Second-order bounds on the dipole moment μ_z of nitryl fluoride

Nitryl fluoride, O₂NF, is planar (yz), with N–F in that order along the twofold axis z. It has N–O = 1.18 Å, N–F = 1.46 Å and ∠ONF = 112°. Ĥ is the Coulomb Hamiltonian of 24 electrons (8 more are frozen) in 14 orbitals: 4a₁² 5a₁² 2b₂² 6a₁² 7a₁² 1b₁² 3b₂² 4b₂² 2b₁² 8a₁² 5b₂² 1a₂² of Hartree–Fock (RHF) in cc-pVDZ, and the lowest 2 of the 4 virtual combinations closest to the STO-3G space. Its rounded integrals define a finite-basis problem, not the continuum one. Energies are in Eh, with totals counted from E(RHF) = −303.430 Eh. The Fock levels are 4a₁ −1.760 (39% on N), 5a₁ −1.607 (65% on F), 2b₂ −1.531 (64% on O), 6a₁ −0.972 (51% on O), 7a₁ −0.859 (58% on O), 1b₁ −0.837 (49% on N), 3b₂ −0.820 (76% on O), 4b₂ −0.709 (84% on F), 2b₁ −0.682 (81% on F), 8a₁ −0.581 (66% on O), 5b₂ −0.567 (93% on O), 1a₂ −0.534 (100% on O), 3b₁ 0.101 (51% on O) and 9a₁ 0.209 (47% on N). Percentages are uncertified weights of orbitals on sets of like atoms and, below, of vectors in excitations i → a of the RHF determinant (only the largest are listed).

ψ is the lowest of 861 ¹A₁ states (in C₂v), and A is the dipole moment μ_z, Σqz over all charges q, about the centre of nuclear charge (in D). Operators are projected on these states. Enclose ⟨A⟩ in ψ with a width quadratic in the error of the trial states φ: Ritz vectors in the Hartree–Fock determinant's Krylov spaces. A sharp floor under the second level may be used. Bounds are rounded outwards. Widths are taken from the printed bounds; other table entries, intermediate steps and diagnostics use unrounded values.

As exceptions, shares of the width and ratios quoted in the text come from the printed numbers. The bound s on the sine of φ's angle to ψ is rounded up.

The one-electron matrix of A has the rounded eigenvalues −7.58, −6.06, −6.03, −4.75, −0.7, 0.93, 1.2, 1.49, 2.42, 2.85, 2.93, 3.07, 4.64, 4.74, and the frozen electrons add 1.75. Filling the unrounded ones from either end with 12 pairs gives A₋ = −18.8 ≤ A ≤ A₊ = 27.4. The second ¹A₁ level (58% 2b₁ → 3b₁), rounded down, is β = 0.228. A verified Cholesky factorization of Ĥ − β plus a rank-one term proves that only ψ lies below it (this step needs the whole matrix, and is not timed below). Let E and a be the means in φ, r = (Ĥ − E)φ, σ = ‖r‖ and f = (A − a)φ. By Temple and Eckart, the sine of φ's angle to ψ is at most s = σ/√(σ² + (β − E)²).

For x ⊥ φ, subtracting [Ĥ, |x⟩⟨φ| − |φ⟩⟨x|] from A leaves ⟨A⟩ unchanged since ψ is an eigenstate (the hypervirial theorem). In φ, the mean becomes a′ = a − 2⟨r, x⟩ and the spread ρ = ‖f − Kx‖, where K is Ĥ − E projected off φ. Splitting ψ along and across φ then puts ⟨A⟩ between a′ ∓ 2sρ + s²(A∓ − a′ ∓ 2σ‖x‖), and solving Kx ≈ f removes the term linear in s.

Krylov 8 has E = −0.1121 and σ = 0.007701, so s = 0.007701/√(0.007701² + 0.3401²) ≈ 0.0227. It has a = −0.3041, ‖f‖ = 4.312 and ⟨r, f⟩ = 0.00740. On f, K has mean 0.62821 and root mean square 0.64414, so the best multiple is x = (0.62821/0.64414²) f = 1.51 f, with ρ = 4.312×√(1 − (0.62821/0.64414)²) ≈ 0.953. With x minimizing ρ among m vectors f, Kf, …:
m | ms | ρ | ‖x‖ | a′ | 2sρ | lower | upper
0 | – | 4.31 | 0 | −0.3041 | 0.195 | −0.51 | −0.09
1 | 2 | 0.953 | 6.53 | −0.3265 | 0.0432 | −0.38 | −0.26
2 | 7 | 0.553 | 6.90 | −0.3268 | 0.0250 | −0.362 | −0.287
4 | 13 | 0.198 | 7.14 | −0.3270 | 0.00896 | −0.346 | −0.303
8 | 19 | 0.0216 | 7.21 | −0.3264 | 0.000977 | −0.337 | −0.311
16 | 27 | 0.000455 | 7.21 | −0.3264 | 2.06×10⁻⁵ | −0.336 | −0.312

At m = 8 the bounds are −0.3264 − 0.000977 − 0.000512×(18.47 + 0.11) and −0.3264 + 0.000977 + 0.000512×(27.73 + 0.11). The two terms in ρ are then 7.5% of the width, against 93% at m = 0. The last x is 61% 8a₁ → 9a₁, 15% 2b₁ → 3b₁ and 8.3% 7a₁ → 9a₁, and its largest contributions to a′ − a are −0.024 (8a₁ → 9a₁), 0.0049 (2b₁ → 3b₁) and −0.0033 (1b₁ → 3b₁).

Diagonalization gives −0.32625, from which these errors are counted. Each row uses the first m within 15% of its best width, and the last column divides its width by 0.125, the distance from RHF's −0.201 to the uncertified true −0.326 (A₋ or A₊ marks a bound no better than that):
φ | dimension | σ | s | error of a | of the last a′ | width at m = 0 | m used | lower | upper | relative width
RHF | 1 | 0.392 | 0.865 | 0.13 | −0.080 | 46 | 0 | A₋ | A₊ | 370
Krylov 2 | 2 | 0.189 | 0.513 | 0.13 | −0.010 | 22 | 2 | −7 | 9 | 130
Krylov 4 | 4 | 0.0604 | 0.176 | 0.10 | −0.0014 | 4.6 | 4 | −1.1 | 0.7 | 14
Krylov 6 | 6 | 0.0217 | 0.0638 | 0.055 | −0.00012 | 1.3 | 8 | −0.41 | −0.20 | 1.7
Krylov 8 | 8 | 0.00770 | 0.0227 | 0.022 | −0.00010 | 0.42 | 8 | −0.337 | −0.311 | 0.21
Krylov 12 | 12 | 0.00116 | 0.00340 | −0.0027 | −4.8×10⁻⁶ | 0.060 | 16 | −0.32647 | −0.32593 | 0.0043

For RHF the commutator gains less than 15%. From Krylov 2 to Krylov 12, s falls 150-fold, the plain width 370-fold and the corrected one 30000-fold. The RHF value, −0.200827, is first excluded by Krylov 8, and Krylov 12 proves that correlation in this space lowers ⟨A⟩ by 0.12510 to 0.12565 D. ⟨A⟩ is negative, as Krylov 6 is the first to prove. Of the uncertified shift, −0.125, changes of occupation (chiefly 1b₁ −0.022, 8a₁ −0.039, 1a₂ −0.071, 3b₁ +0.107 and 9a₁ +0.084) supply −0.155. The other 0.030 is off-diagonal, A_pq times the density matrix, with its largest terms from 8a₁–9a₁ (2×2.80×(−0.0266) ≈ −0.15), 6a₁–8a₁ (2×3.34×0.0118 ≈ 0.079) and 7a₁–9a₁ (2×1.48×0.0224 ≈ 0.066).

Changing N–O from 1.18 Å, with new orbitals, Krylov 12 gives:
N–O | RHF | range | s | m | ρ | a′ | lower | upper
1.00 Å | −1.39 | [−18, 26.8] | 0.0014 | 16 | 0.00015 | −1.362646 | −1.362678 | −1.362592
1.40 Å | 0.52 | [−18.4, 29.1] | 0.0098 | 16 | 0.0022 | 0.1971 | 0.1952 | 0.1999
1.60 Å | 0.67 | [−15.3, 33] | 0.040 | 16 | 0.0049 | 0.142 | 0.117 | 0.195
1.90 Å | 0.41 | [−14.9, 35.3] | 0.056 | 16 | 0.016 | 0.26 | 0.21 | 0.38

So ⟨A⟩ rises at each step up to 1.40 Å, and it has opposite signs at 1.18 Å and 1.40 Å.